Effective mass along ∇x from the ground state's density, in a simple cubic lattice with space group P4̄3m

In the infinite continuum, H = −∇² + (∇²√ρ)/√ρ has ground state √ρ, where

ρ = 1 + 0.1 C₁ − 0.7 C₂ + 0.25 C₃
C₁ = cos x + cos y + cos z
C₂ = cos x cos y cos z
C₃ = sin x sin y sin z

For small k along ∇x the lowest band is φ|k|². Bound φ = m/m*, which is also a mean-field condensate's superfluid fraction at this density.

Bounds are rounded outwards (lower ones down, upper ones up). Percentages come from the printed numbers.

For periodic u, the state √ρ exp(iκ(x + u)) has energy κ²J, where J = ⟨ρ|∇(x + u)|²⟩ is a mean over the cell. The best u is exact to order κ², so φ = min J. Subdividing the cell proves 0.19 ≤ ρ ≤ 1.81, so φ ≥ 0.19. By Cauchy–Schwarz, any conserved current also gives a lower bound. A uniform one gives φ ≥ 1/⟨1/ρ⟩ ≥ 0.89, and straight streamlines (Leggett) the mean of each line's harmonic mean, φ ≥ 0.91. At fixed x, ρ averages to 1 + 0.1 cos x, so the best u(x) gives the harmonic mean of that, φ ≤ 0.995.

Any u has a residual r = ∇·ρ∇(x + u), and correcting it would lower J by exactly ⟨r (−∇·ρ∇)⁻¹ r⟩. Replacing ρ there by its extremes puts the minimum between J − R/0.19 and J − R/1.81, where R = ⟨r (−∇²)⁻¹ r⟩. These 14 waves are needed, with −∇²f = tf:

wave | t | mean square
f₁ = sin x | 1 | 1/2
f₂ = cos x sin y sin z | 3 | 1/8
f₃ = sin x cos y cos z | 3 | 1/8
f₄ = sin x cos y + sin x cos z | 2 | 1/2
f₅ = sin y sin z | 2 | 1/4
f₆ = sin 2x | 4 | 1/2
f₇ = cos 2x sin y sin z | 6 | 1/8
f₈ = sin 2x cos y cos z | 6 | 1/8
f₉ = cos x sin 2y sin z + cos x sin y sin 2z | 6 | 1/4
f₁₀ = sin x cos 2y cos z + sin x cos y cos 2z | 6 | 1/4
f₁₁ = sin 2x cos 2y + sin 2x cos 2z | 8 | 1/2
f₁₂ = sin 2y sin 2z | 8 | 1/4
f₁₃ = cos 2x sin 2y sin 2z | 12 | 1/8
f₁₄ = sin 2x cos 2y cos 2z | 12 | 1/8

∇x·∇C₁ = −f₁, ∇x·∇C₂ = −f₃ and ∇x·∇C₃ = f₂. So u = 0 has r = −0.1 f₁ + 0.25 f₂ + 0.7 f₃ and R = 0.1²×(1/2)/1 + 0.25²×(1/8)/3 + 0.7²×(1/8)/3 ≈ 0.02802, giving 0.852 ≤ φ ≤ 0.985, which gains nothing from below. Next vary u in f₁, f₂ and f₃.

−∇·(C₁∇f₁) = f₄ + f₆
−∇·(C₂∇f₁) = f₈
−∇·(C₃∇f₁) = −f₇
−∇·(C₁∇f₂) = f₅ + 2 f₇ + 2 f₉
−∇·(C₂∇f₂) = (1/2) f₁₂ + (3/4) f₁₃
−∇·(C₃∇f₂) = (1/4) f₆ − (1/2) f₁₁ + (3/4) f₁₄
−∇·(C₁∇f₃) = f₄ + 2 f₈ + 2 f₁₀
−∇·(C₂∇f₃) = (1/4) f₆ + (1/2) f₁₁ + (3/4) f₁₄
−∇·(C₃∇f₃) = (1/2) f₁₂ − (3/4) f₁₃

With coefficients c₁, c₂ and c₃, J = 1 + 0.1 c₁ − 0.0625 c₂ − 0.175 c₃ + 0.5 c₁² + 0.375 c₂² + 0.375 c₃². Near its minimum, u = −0.1 f₁ + 0.08 f₂ + 0.23 f₃ has J ≈ 0.97199 and
r = 0.01 f₂ + 0.01 f₃ − 0.013 f₄ − 0.008 f₅ + 0.04525 f₆ − 0.041 f₇ − 0.116 f₈ − 0.016 f₉ − 0.046 f₁₀ + 0.0905 f₁₁ − 0.00075 f₁₂ + 0.085125 f₁₃ + 0.10575 f₁₄.
Then R ≈ 0.00143 (its largest parts being 36% from f₁₁, 20% from f₈ and 18% from f₆), so 0.9644 ≤ φ ≤ 0.9712. The best u has the symmetry of ∇x·∇ρ, and all such waves up to a cutoff give:

symmetrized waves in u | J ≤ | φ ≥ | φ ≤ | width/(1 − φ) | time
5 with t ≤ 3 | 0.9720 | 0.9644 | 0.9712 | 23% | 0.9 ms
13 with t ≤ 6 | 0.9713 | 0.9669 | 0.9708 | 13% | 1 ms
29 with t ≤ 12 | 0.97032 | 0.96989 | 0.97028 | 1.3% | 1 ms
65 with t ≤ 21 | 0.970223 | 0.970152 | 0.970216 | 0.21% | 2 ms
148 with t ≤ 38 | 0.9702036 | 0.9701980 | 0.9702030 | 0.017% | 3 ms
326 with t ≤ 67 | 0.97020193 | 0.97020160 | 0.97020190 | 0.0010% | 9 ms

So 1.03071329 ≤ m*/m ≤ 1.03071362. Second order in ρ − 1 gives 1 − 0.02802, which is provably too high, by about 6.0% of 1 − φ.

Changing the modulation gives:

ρ | second order | certified φ
1 + 0.05 C₁ − 0.35 C₂ + 0.125 C₃ | 0.9930 | [0.9928, 0.9929]
1 − 0.7 C₂ + 0.25 C₃ | 0.9770 | [0.9759, 0.9760]
1 + 0.1 C₁ + 0.25 C₃ | 0.9924 | [0.9922, 0.9923]
1 + 0.1 C₁ − 0.7 C₂ | 0.9746 | [0.9729, 0.9730]